One electron on the bare nuclei of C₂HF₂NO (SMILES O=C=NC(F)F)

The 7 nuclei of C₂HF₂NO are fixed by this idealized Z-matrix, in bohr and degrees:
O1
C2 O1 2.2
N3 C2 2.2 O1 180
C4 N3 2.75 C2 111
F5 C4 2.55 N3 111 C2 60
F6 C4 2.55 N3 111 C2 −60
H7 C4 2.05 N3 111 C2 180
One nonrelativistic electron in ℝ³ has H = −½Δ − Σ Zᵢ/rᵢ in atomic units. We enclose the deepest levels of this ion, C₂HF₂NO⁴⁵⁺.

Bounds are rounded outwards (lower ones down, upper ones up). Percentages come from the printed numbers.

Near a nucleus Z, the other 6 attract by Φ + U₁ + U₂ + …, where the multipole Uₗ has the angular mean square (Mₗrˡ)²/(2l+1), so M₁ is the field. Its 1s level should be near e = −Z²/2 − Φ. Distances are shown rounded, but all sums use them unrounded.
O1: Φ = 6/2.2 + 7/4.4 + 6/5.97 + 2×9/6.34 + 1/7.87 ≈ 8.289, so e ≈ −40.289. The fields, 1.2 from C2, 0.36 from N3, 0.22 from F5, 0.22 from F6 and 2 more, combine to M₁ = 2.12; M₂ = 0.692 and M₃ = 0.276.
C2: Φ = 8/2.2 + 7/2.2 + 6/4.09 + 2×9/4.98 + 1/5.83 ≈ 12.069, so e ≈ −30.069. The fields, 1.7 from O1, 1.4 from N3, 0.36 from F5, 0.36 from F6 and 2 more, combine to M₁ = 0.915; M₂ = 1.44 and M₃ = 0.064.
N3: Φ = 8/4.4 + 6/2.2 + 6/2.75 + 2×9/4.37 + 1/3.98 ≈ 11.098, so e ≈ −35.598. The fields, 1.2 from C2, 0.79 from C4, 0.47 from F5, 0.47 from F6 and 2 more, combine to M₁ = 2.06; M₂ = 0.603 and M₃ = 0.343.
C4: Φ = 8/5.97 + 6/4.09 + 7/2.75 + 2×9/2.55 + 1/2.05 ≈ 12.900, so e ≈ −30.900. The fields, 1.4 from F5, 1.4 from F6, 0.93 from N3, 0.36 from C2 and 2 more, combine to M₁ = 1.44; M₂ = 0.325 and M₃ = 0.465.
F5 and F6: Φ = 8/6.34 + 6/4.98 + 7/4.37 + 6/2.55 + 9/4.12 + 1/3.73 ≈ 8.871, so e ≈ −49.371. The fields at F5, 0.92 from C4, 0.53 from F6, 0.37 from N3, 0.24 from C2 and 2 more, combine to M₁ = 2.00; M₂ = 0.481 and M₃ = 0.145.

Cutting space into disjoint balls and their exterior, with Neumann conditions, lowers every level. For a nucleus alone in a ball of radius d, the slopes of hydrogen's regular s and p solutions at Zd give floors, in units of Z²: F (d = 1.1) has its first two levels above −0.501×81 and −0.142×81; O (d = 0.9) has its first two levels above −0.501×64 and −0.167×64; N (d = 0.8) has its first two levels above −0.503×49 and −0.181×49; C (d = 0.8) has its first two levels above −0.509×36 and −0.193×36; H (d = 0.5) has no level under −3.056. In C4's ball the others attract by at most Σ Z/(distance − 0.8) ≈ 8/5.17 + 6/3.29 + 7/1.95 + 2×9/1.75 + 1/1.25, which rounds up to 18.1. The exterior's potential is harmonic, so it is lowest on some ball's surface. For each ball, here are that attraction, the floors under its first two levels, and the floor under the potential on its surface.
ball | others | first | second | surface
O1 | 11.3 | −43.4 | −22.0 | −20.2
C2 | 17.1 | −35.5 | −24.1 | −24.6
N3 | 15.0 | −39.7 | −23.9 | −23.8
C4 | 18.1 | −36.5 | −25.1 | −25.6
F5, F6 | 12.8 | −53.4 | −24.4 | −21.0
H7 | 13.7 | −16.8 | – | −15.7
So at most 6 levels lie under ρ = −25.6, set by C4's surface, and the ground energy is at least −53.4, against −1058 for the united atom.

With that count, Temple's lower bound lies about σ²/(−25.6 − e) under the energy of a trial function with variance σ². A plain 1s has σ² ≈ M₁²/Z² + 9M₂²/2Z⁴ + 45M₃²/Z⁶. The factor 1 + Σ Uₗ(1/(lZ²) + r/((l+1)Z)), over l ≤ L, cancels those multipoles and gains about 9M₁²/4Z⁴ + 15M₂²/2Z⁶ + 525M₃²/8Z⁸.
O1: σ² ≈ 2.12²/64 + 0.692²/910 + 0.276²/5825 ≈ 0.071, and with every remainder bounded it is at most 0.071, costing 0.071/14.7 = 0.0048. Polarizing gains 0.0025 + 1.4×10⁻⁵ + 3.0×10⁻⁷, and leaves σ² ≤ 0.00080, 7.2×10⁻⁵, 5.2×10⁻⁵ for L = 1, 2, 3.
C2: σ² ≈ 0.915²/36 + 1.44²/288 + 0.064²/1037 ≈ 0.030, and with every remainder bounded it is at most 0.032, costing 0.032/4.47 = 0.0072. Polarizing gains 0.0015 + 0.00033 + 1.6×10⁻⁷, and leaves σ² ≤ 0.0078, 0.00020, 0.00020 for L = 1, 2, 3.
N3: σ² ≈ 2.06²/49 + 0.603²/534 + 0.343²/2614 ≈ 0.087, and with every remainder bounded it is at most 0.088, costing 0.088/10.0 = 0.0088. Polarizing gains 0.0040 + 2.3×10⁻⁵ + 1.3×10⁻⁶, and leaves σ² ≤ 0.00092, 0.00019, 0.00013 for L = 1, 2, 3.
C4: σ² ≈ 1.44²/36 + 0.325²/288 + 0.465²/1037 ≈ 0.058, and with every remainder bounded it is at most 0.059, costing 0.059/5.30 = 0.011. Polarizing gains 0.0036 + 1.7×10⁻⁵ + 8.4×10⁻⁶, and leaves σ² ≤ 0.00056, 0.00041, 0.00015 for L = 1, 2, 3.
F5 and F6: σ² ≈ 2.00²/81 + 0.481²/1458 + 0.145²/11810 ≈ 0.050, and with every remainder bounded it is at most 0.050, costing 0.050/23.8 = 0.0021. Polarizing gains 0.0014 + 3.3×10⁻⁶ + 3.2×10⁻⁸, and leaves σ² ≤ 0.00024, 1.7×10⁻⁵, 1.5×10⁻⁵ for L = 1, 2, 3.

Lehmann's method treats the 6 functions together: if (H−λ)(H−ρ) is negative on the span of m of them, m levels lie between λ and ρ. Terms between sites are bounded by Cauchy–Schwarz. This and Ritz's upper bounds take 0.7 s of interval arithmetic. The table has each level's enclosure without polarization, its widths before rounding as L grows, and the best enclosure.
level | near | L=0 | widths at L=1, 2, 3 | best | width/Φ
1 | F5/F6 | [−49.3736, −49.3714] | 1×10⁻⁵, 6×10⁻⁷, 5×10⁻⁷ | [−49.3728278, −49.3728272] | 7×10⁻⁶%
2 | F5/F6 | [−49.3736, −49.3714] | 1×10⁻⁵, 6×10⁻⁷, 5×10⁻⁷ | [−49.3728278, −49.3728272] | 7×10⁻⁶%
3 | O1 | [−40.2939, −40.2890] | 5×10⁻⁵, 4×10⁻⁶, 3×10⁻⁶ | [−40.291508, −40.291504] | 5×10⁻⁵%
4 | N3 | [−35.6072, −35.5984] | 9×10⁻⁵, 2×10⁻⁵, 1×10⁻⁵ | [−35.60243, −35.60241] | 0.0002%
5 | C4 | [−30.911, −30.899] | 0.0001, 7×10⁻⁵, 3×10⁻⁵ | [−30.90315, −30.90311] | 0.0003%
6 | C2 | [−30.0764, −30.0693] | 0.002, 5×10⁻⁵, 5×10⁻⁵ | [−30.07116, −30.07110] | 0.0005%

F5 and F6, 4.12 apart, have an element of H − e of at most 2×10⁻⁹ between their functions. Levels 1 and 2 aren't resolved, and differ by at most 6.0×10⁻⁷. The C levels spread over at least 0.831, from C4 up to C2. To more digits N3's e is in [−35.5984232, −35.5984231], so level 4 lies between 0.00398 and 0.00401 below it. The balls' −53.4 was 8.2% too low.